Delsarte–Yudin bounds for 21 particles on the sphere S² with the soft-core repulsion 1/(1 + (r/0.6)⁶)

N = 21 classical particles lie on the unit sphere in ℝ³, and r is the chord between two. The energy E sums 1/(1 + (r/0.6)⁶) over all 210 pairs, and E₀ is its minimum. Particles may coincide.

Bounds are rounded outwards (lower ones down, upper ones up). Gaps and the slack on the trial come from the printed bounds, and shares of the slack are rounded so that they add up.

Write 1/(1 + (r/0.6)⁶) as f(t), with t = x·y = 1 − r²/2. The zonal polynomials of S² are P₁ = t, P₂ = (3t² − 1)/2, P₃ = (5t³ − 3t)/2, P₄ = (35t⁴ − 30t² + 3)/8, P₅ = (63t⁵ − 70t³ + 15t)/8, … By the addition theorem, each structure factor S_k = 1 + (2/21) Σ_pairs P_k(t) is a sum of squares. For h = Σ c_k P_k,
E = 220.5 c₀ − 10.5 h(1) + Σ_pairs (f − h) + 10.5 Σ_(k≥1) c_k S_k,
so E₀ ≥ 220.5 c₀ − 10.5 h(1) if h ≤ f and c₁, c₂, … ≥ 0. Numerically f = 0.108 + 0.271 P₁ + 0.323 P₂ + 0.275 P₃ + 0.173 P₄ + 0.0634 P₅ − 0.0204 P₆ − 0.0653 P₇ − 0.0744 P₈ + … The negative P₆ term rules out h = f.

Linear programs find h, and interval arithmetic proves h ≤ f. The dual optimum (uncertified) gives a particle w partners at each contact point t, and its first negative S_k shows the least degree worth trying next.
degree | t (w) with w ≥ 0.01 | f(t) | lower bound | next S_k ≤ −0.002 (k ≤ 30) | seconds
1 | −0.05 (20) | 0.005 | 1.05 | S₂ = −8.9 | 0.04
2 | −1 (5), 0.263 (15) | 0.001, 0.014 | 2.30 | S₃ = −9.2 | 0.06
3 | −0.604 (9.8), 0.487 (10.2) | 0.001, 0.041 | 4.55 | S₄ = −5.8 | 0.05
4 | −1 (2.2), −0.343 (10), 0.583 (7.9) | 0.001, 0.002, 0.074 | 6.41 | S₅ = −5.3 | 0.05
5 | −0.798 (5.2), −0.097 (8.6), 0.645 (6.2) | 0.001, 0.004, 0.115 | 7.980 | S₆ = −2.9 | 0.09
7 | −1 (1), −0.676 (5.4), −0.035 (7.5), 0.636 (6), 1 (0.12) | 0.001, 0.001, 0.005, 0.108, 1 | 8.476 | S₉ = −1.2 | 0.06
9 | −0.979 (1.2), −0.659 (5.4), −0.026 (7.4), 0.639 (5.9), 1 (0.11) | 0.001, 0.001, 0.005, 0.11, 1 | 8.485 | S₁₀ = −1.8 | 0.07
12 | −1 (0.73), …, −0.166 (3.5), 0.058 (4.5), 0.643 (5.8), 1 (0.1) | 0.001, …, 0.004, 0.007, 0.114, 1 | 8.535 | S₁₉ = −0.35 | 0.07
30 | −0.996 (0.81), …, −0.156 (3.5), 0.062 (4.3), 0.643 (5.8), 1 (0.1) | 0.001, …, 0.004, 0.007, 0.114, 1 | 8.536 | – | 0.1

The best of 300 descents has, numerically, the point group C4v and 6 kinds of site (4 + 4 + 4 + 4 + 4 + 1), with t from −0.998 to 0.716. Its S_k start 4×10⁻⁹, 1.4×10⁻⁵, 0.00043, 0.011, 0.021, 0.0087, 0.55, 5.0. Its verified energy gives 8.536 ≤ E₀ ≤ 8.961. Relative to the upper bound, the gap is 88% at degree 1, 74% at 2, 49% at 3, 28% at 4, 11% at 5, 5.4% at 7, 5.3% at 9, 4.8% at 12 and 4.7% at 30.

A short certificate is exactly
h = 0.08592 + 0.2153 P₁ + 0.2552 P₂ + 0.2178 P₃ + 0.1411 P₄ + 0.0665 P₅ + 0.0181 P₆,
with h ≤ f proved on 23 subintervals. It has h(1) = 0.99992 against f(1) = 1, so E₀ ≥ 8.446. Its slack on the trial is 0.515. From unrounded values, the S_k supply 6.5% of that, including S₄ (3.1%) and S₅ (2.9%). The table shares out the rest, assigning the trial's pairs to the nearest local minimum of f − h.
t | P₁, P₂, P₃, P₄, P₅, P₆ | f | h | pairs | share of slack
−1 | −1, 1, −1, 1, −1, 1 | 0.00073 | 0.00072 | 10 | 0.7%
−0.675 | −0.675, 0.183, 0.244, −0.425, 0.322, −0.044 | 0.00124 | 0.00106 | 60 | 5.5%
−0.035 | −0.035, −0.498, 0.052, 0.37, −0.065, −0.304 | 0.00523 | 0.00508 | 78 | 14.6%
0.636 | 0.636, 0.107, −0.311, −0.426, −0.239, 0.076 | 0.10788 | 0.10776 | 62 | 72.7%
1 | 1, 1, 1, 1, 1, 1 | 1.00000 | 0.99992 | 0 | 0%

The same h gives E₀ ≥ 0.04296N² − 0.49996N for every N.
N | lower | trial's sites × occupancy | upper
19 | 6.009 | 1×2 + 17×1 | 6.614
20 | 7.184 | 1×2 + 18×1 | 7.850
21 | 8.446 | 21×1 | 8.961
22 | 9.793 | 22×1 | 10.506
23 | 11.22 | 1×2 + 21×1 | 12.28